Checking a proposed bound for eight Majorana fermions with eleven couplings

The γᵢ are Hermitian, with γᵢγⱼ + γⱼγᵢ = 2δᵢⱼ, and act on 16 states, of both fermion parities. A string is a Hermitian product such as iγ₁γ₂, and squares to 1. A bound on the lowest eigenvalue E₀ is claimed by adding the numbered lines. Is the proof sound, and is the claim true?
  (a) H = −3iγ₁γ₄ + 2iγ₃γ₇ + 2γ₁γ₂γ₃γ₄ + 2γ₁γ₂γ₄γ₇ + 3γ₁γ₂γ₅γ₈ + 3γ₁γ₂γ₆γ₈ − 4γ₁γ₅γ₆γ₈ − 2γ₂γ₃γ₅γ₆ − 3γ₂γ₃γ₆γ₈ + 3γ₂γ₄γ₅γ₆ − 4γ₃γ₅γ₆γ₇
    (1) −3iγ₁γ₄ + 3γ₁γ₂γ₅γ₈ + 3γ₁γ₂γ₆γ₈ − 4γ₁γ₅γ₆γ₈ ≥ −√43, as these anticommute
    (2) 2γ₁γ₂γ₃γ₄ − 2γ₂γ₃γ₅γ₆ + 2γ₁γ₂γ₄γ₇ − 4γ₃γ₅γ₆γ₇ ≥ −2√7, as these anticommute
    (3) 2iγ₃γ₇ − 3γ₂γ₃γ₆γ₈ ≥ −√13, as these anticommute
    (4) 3γ₂γ₄γ₅γ₆ ≥ −3
    Claim: E₀ ≥ −3 − 2√7 − √13 − √43
  (b) H = −2iγ₁γ₄ + 2iγ₃γ₇ − γ₁γ₂γ₃γ₄ + 2γ₁γ₂γ₄γ₇ + 2γ₁γ₂γ₅γ₈ − γ₁γ₂γ₆γ₈ − γ₁γ₅γ₆γ₈ − 2γ₂γ₃γ₅γ₆ − 2γ₂γ₃γ₆γ₈ − γ₂γ₄γ₅γ₆ − 2γ₃γ₅γ₆γ₇
    (1) −2iγ₁γ₄ − γ₁γ₂γ₆γ₈ − γ₁γ₅γ₆γ₈ ≥ −√6, as these anticommute
    (2) −γ₁γ₂γ₃γ₄ − 2γ₃γ₅γ₆γ₇ + 2γ₁γ₂γ₅γ₈ ≥ −3, as these anticommute
    (3) −2γ₂γ₃γ₅γ₆ + 2iγ₃γ₇ + 2γ₁γ₂γ₄γ₇ − 2γ₂γ₃γ₆γ₈ ≥ −4, as these anticommute
    (4) −γ₂γ₄γ₅γ₆ ≥ −1
    Claim: E₀ ≥ −8 − √6

Proved bounds are rounded outwards (lower ones down, upper ones up). Percentages come from the rounded numbers as printed.

(a) Line by line:
(1) (−3iγ₁γ₄ + 3γ₁γ₂γ₅γ₈ + 3γ₁γ₂γ₆γ₈ − 4γ₁γ₅γ₆γ₈)² = 43, so the minimum is −√43.
(2) γ₁γ₂γ₃γ₄ and γ₂γ₃γ₅γ₆ commute, and leave the cross term 2(2γ₁γ₂γ₃γ₄)(−2γ₂γ₃γ₅γ₆) = 8γ₁γ₄γ₅γ₆. The square is 28 + 8γ₁γ₄γ₅γ₆, so the minimum is −6, not −2√7.
(3) (2iγ₃γ₇ − 3γ₂γ₃γ₆γ₈)² = 13, so the minimum is −√13.
(4) (3γ₂γ₄γ₅γ₆)² = 9, so the minimum is −3.
The left sides add up to H. With line (2) corrected, the argument proves only E₀ ≥ −√43 − 6 − √13 − 3 = −9 − √13 − √43 ≥ −19.1630, against the claimed −3 − 2√7 − √13 − √43 ≈ −18.4545.

For an upper bound, start from the state with γ₂γ₄γ₅γ₆ = −1, γ₃γ₅γ₆γ₇ = γ₂γ₃γ₆γ₈ = γ₁γ₅γ₆γ₈ = 1. With c = cos θ and s = sin θ, U = exp(iθG/2) has U†PU = cP + i·sPG if P anticommutes with G. Apply U in turn for
  G = iγ₂γ₆, c₁ = 4/5, s₁ = −3/5
  G = γ₁γ₂γ₅γ₆, c₂ = 12/13, s₂ = 5/13
  G = γ₂γ₆γ₇γ₈, c₃ = 12/13, s₃ = −5/13
Only products of the fixed strings have nonzero means in the starting state, so ⟨iγ₁γ₄⟩ = s₂ = 5/13, ⟨iγ₃γ₇⟩ = s₃ = −5/13, ⟨γ₁γ₂γ₃γ₄⟩ = s₁c₃ = −36/65, ⟨γ₁γ₂γ₄γ₇⟩ = ⟨γ₁γ₂γ₆γ₈⟩ = ⟨γ₂γ₃γ₅γ₆⟩ = 0, ⟨γ₁γ₂γ₅γ₈⟩ = s₁c₂ = −36/65, ⟨γ₁γ₅γ₆γ₈⟩ = c₁c₂ = 48/65, ⟨γ₂γ₃γ₆γ₈⟩ = c₃ = 12/13, ⟨γ₂γ₄γ₅γ₆⟩ = −c₂ = −12/13, ⟨γ₃γ₅γ₆γ₇⟩ = c₁ = 4/5. This gives ⟨H⟩ = −3·(5/13) + 2·(−5/13) + 2·(−36/65) + 3·(−36/65) − 4·(48/65) − 3·(12/13) + 3·(−12/13) − 4·(4/5) = −213/13 ≤ −16.3846. That does not contradict the claim.

On any set of mutually anticommuting strings P, Σ⟨P⟩² ≤ 1, because the operator Σ⟨P⟩P has the mean Σ⟨P⟩² and squares to that same number. These inequalities can be added with weights. The weighted sets
  2 × {iγ₁γ₄, γ₂γ₄γ₅γ₆}
  1 × {γ₂γ₃γ₅γ₆, γ₂γ₄γ₅γ₆}
  4 × {γ₁γ₂γ₃γ₄, γ₁γ₂γ₄γ₇, γ₃γ₅γ₆γ₇}
  1 × {γ₁γ₂γ₅γ₈, γ₁γ₂γ₆γ₈, γ₃γ₅γ₆γ₇}
  4 × {iγ₃γ₇, γ₁γ₂γ₄γ₇, γ₂γ₃γ₅γ₆, γ₂γ₃γ₆γ₈}
  6 × {iγ₁γ₄, γ₁γ₂γ₅γ₈, γ₁γ₂γ₆γ₈, γ₁γ₅γ₆γ₈}
add up to 8⟨iγ₁γ₄⟩² + 4⟨iγ₃γ₇⟩² + 4⟨γ₁γ₂γ₃γ₄⟩² + 8⟨γ₁γ₂γ₄γ₇⟩² + 7⟨γ₁γ₂γ₅γ₈⟩² + 7⟨γ₁γ₂γ₆γ₈⟩² + 6⟨γ₁γ₅γ₆γ₈⟩² + 5⟨γ₂γ₃γ₅γ₆⟩² + 4⟨γ₂γ₃γ₆γ₈⟩² + 3⟨γ₂γ₄γ₅γ₆⟩² + 5⟨γ₃γ₅γ₆γ₇⟩² ≤ 18. By Cauchy–Schwarz, with each squared coupling divided by its coefficient in that sum,
  ⟨H⟩² ≤ 18·(9/8 + 4/4 + 4/4 + 4/8 + 9/7 + 9/7 + 16/6 + 4/5 + 9/4 + 9/3 + 16/5) = 9129/28,
so E₀ ≥ −18.0565. The claim is true, though its proof was not sound.

Hence −18.0565 ≤ E₀ ≤ −16.3846, a gap of 10% of the trial energy's depth below the spectrum's mean (at 0). Numerically (uncertified) E₀ ≈ −16.9831, so the lower bound has 64% of the slack.

(b) Line by line:
(1) (−2iγ₁γ₄ − γ₁γ₂γ₆γ₈ − γ₁γ₅γ₆γ₈)² = 6, so the minimum is −√6.
(2) γ₁γ₂γ₃γ₄ and γ₁γ₂γ₅γ₈ commute, and leave the cross term 2(−γ₁γ₂γ₃γ₄)(2γ₁γ₂γ₅γ₈) = 4γ₃γ₄γ₅γ₈. The square is 9 + 4γ₃γ₄γ₅γ₈, so the minimum is −√13, not −3.
(3) (−2γ₂γ₃γ₅γ₆ + 2iγ₃γ₇ + 2γ₁γ₂γ₄γ₇ − 2γ₂γ₃γ₆γ₈)² = 16, so the minimum is −4.
(4) (−γ₂γ₄γ₅γ₆)² = 1, so the minimum is −1.
The left sides add up to H. With line (2) corrected, the argument proves only E₀ ≥ −√6 − √13 − 4 − 1 = −5 − √6 − √13 ≥ −11.0551, against the claimed −8 − √6 ≈ −10.4495.

For an upper bound, start from the uniform mixture with γ₁γ₂γ₃γ₄ = γ₂γ₃γ₅γ₆ = 1, γ₁γ₂γ₅γ₈ = −1. Apply U in turn for
  G = iγ₅γ₈, c₁ = 3/5, s₁ = −4/5
  G = γ₂γ₄γ₅γ₈, c₂ = 4/5, s₂ = −3/5
  G = γ₂γ₅γ₆γ₇, c₃ = 4/5, s₃ = 3/5
  G = iγ₃γ₇, c₄ = 12/13, s₄ = 5/13
Then ⟨iγ₁γ₄⟩ = −s₂ = 3/5, ⟨iγ₃γ₇⟩ = −c₁s₃ = −9/25, ⟨γ₁γ₂γ₃γ₄⟩ = c₃c₄ = 48/65, ⟨γ₁γ₂γ₄γ₇⟩ = −c₃s₄ = −4/13, ⟨γ₁γ₂γ₅γ₈⟩ = −c₂ = −4/5, ⟨γ₁γ₂γ₆γ₈⟩ = ⟨γ₁γ₅γ₆γ₈⟩ = 0, ⟨γ₂γ₃γ₅γ₆⟩ = c₁c₃c₄ = 144/325, ⟨γ₂γ₃γ₆γ₈⟩ = −s₁c₄ = 48/65, ⟨γ₂γ₄γ₅γ₆⟩ = −s₁c₂c₃ = 64/125, ⟨γ₃γ₅γ₆γ₇⟩ = −s₂s₃ = 9/25. This gives ⟨H⟩ = −2·(3/5) + 2·(−9/25) − 48/65 + 2·(−4/13) + 2·(−4/5) − 2·(144/325) − 2·(48/65) − 64/125 − 2·(9/25) ≤ −8.4689. That does not contradict the claim.

The weighted sets
  2 × {iγ₁γ₄, γ₂γ₄γ₅γ₆}
  3 × {γ₁γ₂γ₃γ₄, γ₁γ₂γ₄γ₇, γ₃γ₅γ₆γ₇}
  2 × {γ₁γ₂γ₅γ₈, γ₁γ₂γ₆γ₈, γ₃γ₅γ₆γ₇}
  7 × {iγ₃γ₇, γ₁γ₂γ₄γ₇, γ₂γ₃γ₅γ₆, γ₂γ₃γ₆γ₈}
  4 × {iγ₁γ₄, γ₁γ₂γ₅γ₈, γ₁γ₂γ₆γ₈, γ₁γ₅γ₆γ₈}
add up to 6⟨iγ₁γ₄⟩² + 7⟨iγ₃γ₇⟩² + 3⟨γ₁γ₂γ₃γ₄⟩² + 10⟨γ₁γ₂γ₄γ₇⟩² + 6⟨γ₁γ₂γ₅γ₈⟩² + 6⟨γ₁γ₂γ₆γ₈⟩² + 4⟨γ₁γ₅γ₆γ₈⟩² + 7⟨γ₂γ₃γ₅γ₆⟩² + 7⟨γ₂γ₃γ₆γ₈⟩² + 2⟨γ₂γ₄γ₅γ₆⟩² + 5⟨γ₃γ₅γ₆γ₇⟩² ≤ 18. By Cauchy–Schwarz,
  ⟨H⟩² ≤ 18·(4/6 + 4/7 + 1/3 + 4/10 + 4/6 + 1/6 + 1/4 + 4/7 + 4/7 + 1/2 + 4/5) = 6927/70,
so E₀ ≥ −9.9478. The claim is true, though its proof was not sound.

Hence −9.9478 ≤ E₀ ≤ −8.4689, a gap of 17% of the trial energy's depth below the spectrum's mean (at 0). Numerically E₀ ≈ −9.4389, so the upper bound has 66% of the slack.